A sum of squares for the XY model in a field on an infinite chain

Each site has a spin ½ with Pauli matrices X, Y, Z, and a string is a product of these. H is the sum of h over all shifts of the site numbers. Enclose the ground-state energy per site, e₀, for
  (a) h = 2X₁X₂ + Y₁Y₂ − 2X₁
  (b) h = −3X₁X₂ − 3Y₁Y₂ − 5Z₁
  (c) h = 4X₁X₂ + Y₁Y₂ − 4Z₁

Bounds are rounded outwards (lower ones down, upper ones up). Percentages come from the rounded numbers as printed.

(a) Giving each term its own lowest eigenvalue, e₀ ≥ −5. The aim is to write the energy as a constant plus squares A†A, whose means cannot be negative. H is unchanged by shifts. Average the ground state over them, and write ≃ between operators that then have equal means. In A†A, two strings with real coefficients leave a cross term only if they commute, and a relative factor i reverses that. Take
  A₁ = 8 + 6X₁X₂ − 2X₁ + 4Y₂Y₃ − 2X₂ + iZ₂Y₃
    A₁†A₁ = 125 + 104X₁X₂ − 56X₁ + 60Y₂Y₃ − 64X₂ − 4X₁Y₂Y₃ ≃ 125 + 104X₁X₂ − 120X₁ + 60Y₁Y₂ − 4X₁Y₂Y₃
Let W = A₁†A₁, and compare it with the energy term by term:
operator | coefficient in W | in 60h
X₁X₂ | 104 | 120
Y₁Y₂ | 60 | 60
X₁ | −120 | −120
X₁Y₂Y₃ | −4 | 0
1 | 125 | 0
So 60h ≃ W − 125 + 16X₁X₂ + 4X₁Y₂Y₃. As ⟨W⟩ ≥ 0 and no string's mean exceeds 1 in size, e₀ ≥ (−125 − 16 − 4)/60 = −29/12 ≥ −2.4167.

For an upper bound, take the state (unnormalized, with Z = 1 on ↑), repeated every two sites:
  3|↑↑⟩ − 4|↑↓⟩ + 4|↓↑⟩ − 3|↓↓⟩ on sites 1 and 2, with ⟨X₁⟩ = 24/25, ⟨Y₁⟩ = ⟨Y₂⟩ = 0, ⟨X₂⟩ = −24/25, ⟨X₁X₂⟩ = −1, ⟨Y₁Y₂⟩ = −7/25
A term's mean is the product of its parts' means in the blocks. The terms of h and of its shift by 1 give e₀ ≤ [2·(−1) − 7/25 − 2·(24/25) + 2·(−24/25)·(24/25) − 2·(−24/25)]/2 = −2.0616.

Hence −2.4167 ≤ e₀ ≤ −2.0616, a gap of 17% of the trial energy's depth below the spectrum's mean (at 0). A ring of 12 sites gives −2.130 (uncertified).

(b) Term by term, e₀ ≥ −11. Average as before. Take
  A₁ = 4 − Z₁ − 9Z₂ + 5iY₂X₃ − 5iX₂Y₃ + 4Z₂Z₃
    A₁†A₁ = 164 − 8Z₁ − 72Z₂ − 18Z₂Z₃ + 18Z₁Z₂ − 8Z₁Z₂Z₃ − 90X₂X₃ − 90Y₂Y₃ − 72Z₃ ≃ 164 − 152Z₁ − 8Z₁Z₂Z₃ − 90X₁X₂ − 90Y₁Y₂
Let W = A₁†A₁:
operator | in W | in 30h
X₁X₂ | −90 | −90
Y₁Y₂ | −90 | −90
Z₁ | −152 | −150
Z₁Z₂Z₃ | −8 | 0
1 | 164 | 0
So 30h ≃ W − 164 + 2Z₁ + 8Z₁Z₂Z₃. Thus e₀ ≥ (−164 − 2 − 8)/30 = −29/5 = −5.8.

For an upper bound, take the state, repeated every two sites:
  3|↑↑⟩ + |↑↓⟩ + |↓↑⟩ on sites 1 and 2, with ⟨X₁⟩ = ⟨X₂⟩ = 6/11, ⟨Y₁⟩ = ⟨Y₂⟩ = 0, ⟨Z₁⟩ = ⟨Z₂⟩ = 9/11, ⟨X₁X₂⟩ = ⟨Y₁Y₂⟩ = 2/11
The terms of h and of its shift by 1 give e₀ ≤ [−3·(2/11) − 3·(2/11) − 5·(9/11) − 3·(6/11)·(6/11) − 5·(9/11)]/2 = −615/121 ≤ −5.0826.

Hence −5.8 ≤ e₀ ≤ −5.0826, a gap of 14% of the trial energy's depth below the spectrum's mean (at 0). A ring of 12 sites gives −5.265.

(c) Term by term, e₀ ≥ −9. Average as before. Take
  A₁ = 2 + 2X₁X₂ − Z₂ + iY₁X₂
    A₁†A₁ = 10 + 8X₁X₂ − 4Z₂ − 4Z₁ + 2Y₁Y₂ ≃ 10 + 8X₁X₂ − 8Z₁ + 2Y₁Y₂
Let W = A₁†A₁:
operator | in W | in 2h
X₁X₂ | 8 | 8
Y₁Y₂ | 2 | 2
Z₁ | −8 | −8
1 | 10 | 0
So 2h ≃ W − 10. As ⟨W⟩ ≥ 0, e₀ ≥ −5.

For an upper bound, take these blocks side by side, repeated every two sites:
  5|↑⟩ − 3|↓⟩ on site 1, with ⟨X₁⟩ = −15/17, ⟨Y₁⟩ = 0, ⟨Z₁⟩ = 8/17
  5|↑⟩ + 3|↓⟩ on site 2, with ⟨X₂⟩ = 15/17, ⟨Y₂⟩ = 0, ⟨Z₂⟩ = 8/17
The terms of h and of its shift by 1 give e₀ ≤ [4·(−15/17)·(15/17) − 4·(8/17) + 4·(15/17)·(−15/17) − 4·(8/17)]/2 = −1444/289 ≤ −4.9965.

Hence −5 ≤ e₀ ≤ −4.9965, a gap of 0.070% of the trial energy's depth below the spectrum's mean (at 0). A ring of 12 sites gives −5.0000.